A two-dimensional donor with Rashba and Dresselhaus couplings, in a Zeeman field

In effective atomic units, H = ½p² + 1.75σ_xp_y − 1.25σ_yp_x − 2σ_z − 1/r, with Pauli matrices σ. The Rashba and Dresselhaus constants are 1.5 and 0.25, with x along [110]. Enclose E, the lowest level with J_z = L_z + σ_z/2 ≡ 1/2 mod 2, in the 2D continuum.

Bounds, including intermediate ones, are rounded outwards (lower ones down, upper ones up). Gaps and percentages come from the printed numbers.

Without the attraction, H₀ has the lowest band ½p² − √((1.75p_y)² + (1.25p_x)² + 2²). At its minimum the spin makes an angle with the field whose cosine is 32/49, and the energy is E₀ = −1.75²/2 − 2²/6.125 ≈ −2.18431.

Absorbing the coupling into a matrix gauge field costs at most (1.5625 + 3.0625)/2, so the diamagnetic inequality gives E ≥ −2 − 2.3125 − 2 = −6.3125. Giving 0.27p² to the attraction puts its lowest level in this sector, n = 1/2, at −2/0.54. Then the band of H₀ − 0.27p² starts at −1.75²/0.92 − 0.46·2²/6.125 ≥ −3.630. Together, E ≥ −7.334. From above, the trial function e^(−λr) with n, m, spin = 1/2, 0, ↑ has ⟨H⟩ = 0.5λ² − 2λ − 2, and λ = 2 gives E ≤ −4.

To prove E ≥ ε, show that H − ε has no negative eigenvalue. For a share t of the kinetic energy, write H − ε = [t(p² + λ²)/2 − 1/r] + W. The bracket is diagonal in the Sturmians, which are Coulomb functions with the common exponent λ and ⟨1/r⟩ = 1. Its entries are tλn − 1, with n = radial nodes + |m| + ½, so only the first few are negative. If W ≥ 0, then W ≥ WP(PWP)⁻¹PW for any projector P (Aronszajn), and with P on a few Sturmians that leaves a finite matrix. For one function φ, with w = ⟨s, Wφ⟩ on each Sturmian s, the determinant changes sign, so that one negative eigenvalue is lifted, if ⟨φ, Wφ⟩ + Σw²/(tλn − 1) < 0. Sturmians left out of a table have w = 0.

Take t = 0.43, λ = 3.5 and ε = −5.7. Then the band of H₀ − 0.215p² starts at −1.75²/1.14 − 0.57·2²/6.125 ≥ −3.05865. That is at least ε + tλ²/2 = −3.06625, so W ≥ 0. For the single Sturmian φ with n, m, spin = 1/2, 0, ↑,
  Wφ = [0.9975/r − 0.425 + 1.75σ_xp_y − 1.25σ_yp_x − 2σ_z]φ.
The table has each operator's element between s and φ at λ = 1. By scaling, w is their sum with the weights −0.425/3.5 ≈ −0.12143, 1.75, −1.25 and −2/3.5 ≈ −0.57143, plus 0.9975 for s = φ.
s (n, m, spin) | overlap | σ_xp_y | σ_yp_x | σ_z | w | tλn − 1 | w²/(tλn − 1)
1/2, 0, ↑ | 1/2 | 0 | 0 | 1/2 | 0.6511 | −0.2475 | −1.713
3/2, 0, ↑ | −1/2 | 0 | 0 | −1/2 | 0.3464 | 1.2575 | 0.09542
3/2, 1, ↓ | 0 | √2/4 | −√2/4 | 0 | 1.061 | 1.2575 | 0.8952
3/2, −1, ↓ | 0 | −√2/4 | −√2/4 | 0 | −0.1768 | 1.2575 | 0.02486
The last column and ⟨φ, Wφ⟩ = 0.6511 add up to −0.046 < 0. That lifts the bracket's only negative entry, so E ≥ −5.7.

A mixture φ = Σ c·s does better, at t = 0.44, λ = 3 and ε = −5.23. Then the band of H₀ − 0.22p² starts at −1.75²/1.12 − 0.56·2²/6.125 ≥ −3.10009. That covers ε + tλ²/2 = −3.25. With ⟨X⟩ for ⟨s, Xφ⟩ at λ = 3,
  w = ⟨s, Wφ⟩ = 1.68·n·c + 0.73⟨1⟩ + 1.75⟨σ_xp_y⟩ − 1.25⟨σ_yp_x⟩ − 2⟨σ_z⟩.
s (n, m, spin) | c | ⟨1⟩ | ⟨σ_xp_y⟩ | ⟨σ_yp_x⟩ | ⟨σ_z⟩ | w | tλn − 1 | w²/(tλn − 1)
1/2, 0, ↑ | 20 | 3.667 | −1.768 | 1.061 | 3.667 | 7.723 | −0.34 | −175.4
3/2, 0, ↑ | −2 | −4.3333 | 0 | 0 | −4.3333 | 0.4633 | 0.98 | 0.22
3/2, 1, ↓ | −4 | −2.000 | 7.071 | −7.071 | 2.000 | 5.673 | 0.98 | 32.84
3/2, −1, ↓ | 1 | 0.5000 | −7.071 | −7.071 | −0.5000 | 0.3495 | 0.98 | 0.12
5/2, 0, ↑ | 0 | 0.66667 | 1.7678 | −1.0607 | 0.66667 | 3.573 | 2.3 | 5.551
5/2, 1, ↓ | 0 | 1.155 | −1.225 | 1.225 | −1.155 | −0.5219 | 2.3 | 0.12
5/2, −1, ↓ | 0 | −0.2887 | 1.225 | 1.225 | 0.2887 | −0.1757 | 2.3 | 0.013
5/2, 2, ↑ | 0 | 0 | −3.464 | −3.464 | 0 | −1.732 | 2.3 | 1.3
5/2, −2, ↑ | 0 | 0 | −0.8660 | 0.8660 | 0 | −2.598 | 2.3 | 2.935
Here Σ cw = 131.2 and the last column sums to −132.3. Their total is negative, so E ≥ −5.23.

Now P takes all Sturmians with n ≤ N. The upper bound is Rayleigh–Ritz's in the same shells, with its own λ, and both are checked in interval arithmetic.
N | functions | λ | t | lower | upper | gap/binding | seconds, given λ
1/2 | 1 | 3.5 | 0.43 | −5.70 | −4.0 | 0.58 | 0.009
3/2 | 4 | 3 | 0.45 | −5.169 | −5.071 | 0.033 | 0.009
5/2 | 9 | 2.5 | 0.52 | −5.1427 | −5.1289 | 0.0047 | 0.009
9/2 | 25 | 3 | 0.446 | −5.138310 | −5.138208 | 3.5e-5 | 0.01
13/2 | 49 | 3 | 0.44 | −5.13827762 | −5.13827689 | 2.5e-7 | 0.01
With E₀ = −3425/1568, the binding energy obeys 2.95396566 ≤ E₀ − E ≤ 2.95396640, and relative gaps use its lower end. The earlier lower bounds fall short of the best upper one by 40% (diamagnetic inequality), 74% (shared kinetic energy), 19% (one-function projection) and 3.1% (mixture).

Perturbation theory from −2 adds −2 at first order, and −2.3125 (|m| = 1) at second order. Its total, −6.31, is below the best lower bound by 40% of the binding energy.

Keeping only the lowest angular momenta, at N = 9/2 and the same λ, with t searched afresh:
max abs(m) | its weight in ψ at N = 13/2 (uncertified) | lower | upper
0 | 0.8663 | −5.64 | −3.9
1 | 0.1277 | −5.149 | −5.113
2 | 0.0055 | −5.1396 | −5.1349
3 | 4.2e-4 | −5.138325 | −5.13814

The best Ritz function's moments (uncertified), with the first trial's in brackets, are ⟨1/r⟩ ≈ 4.80 (4.00), ⟨r⟩ ≈ 0.391 (0.500), ⟨σ_xp_y⟩ ≈ −1.02 (0), ⟨σ_yp_x⟩ ≈ 0.568 (0) and ⟨σ_z⟩ ≈ 0.744 (1.00).

Other levels, bounded the same way:
sector | level | lower | upper | level − E ≥ | ≤
J_z ≡ −1/2 mod 2 | 1 | −3.6781 | −3.6780 | 1.4601 | 1.4603

The sector's lowest level of H + gσ_z is concave in g, and its slope is the mean ⟨σ_z⟩. So the chords between lower bounds at ±g and E ≤ −5.13827689 enclose that mean.
g | lower at g | lower at −g | mean ≥ | ≤
0.6 | −4.71169825 | −5.60062785 | 0.710 | 0.771
0.06 | −5.09383971 | −5.18307077 | 0.7406 | 0.7466
0.006 | −5.13381768 | −5.14274112 | 0.74320 | 0.74404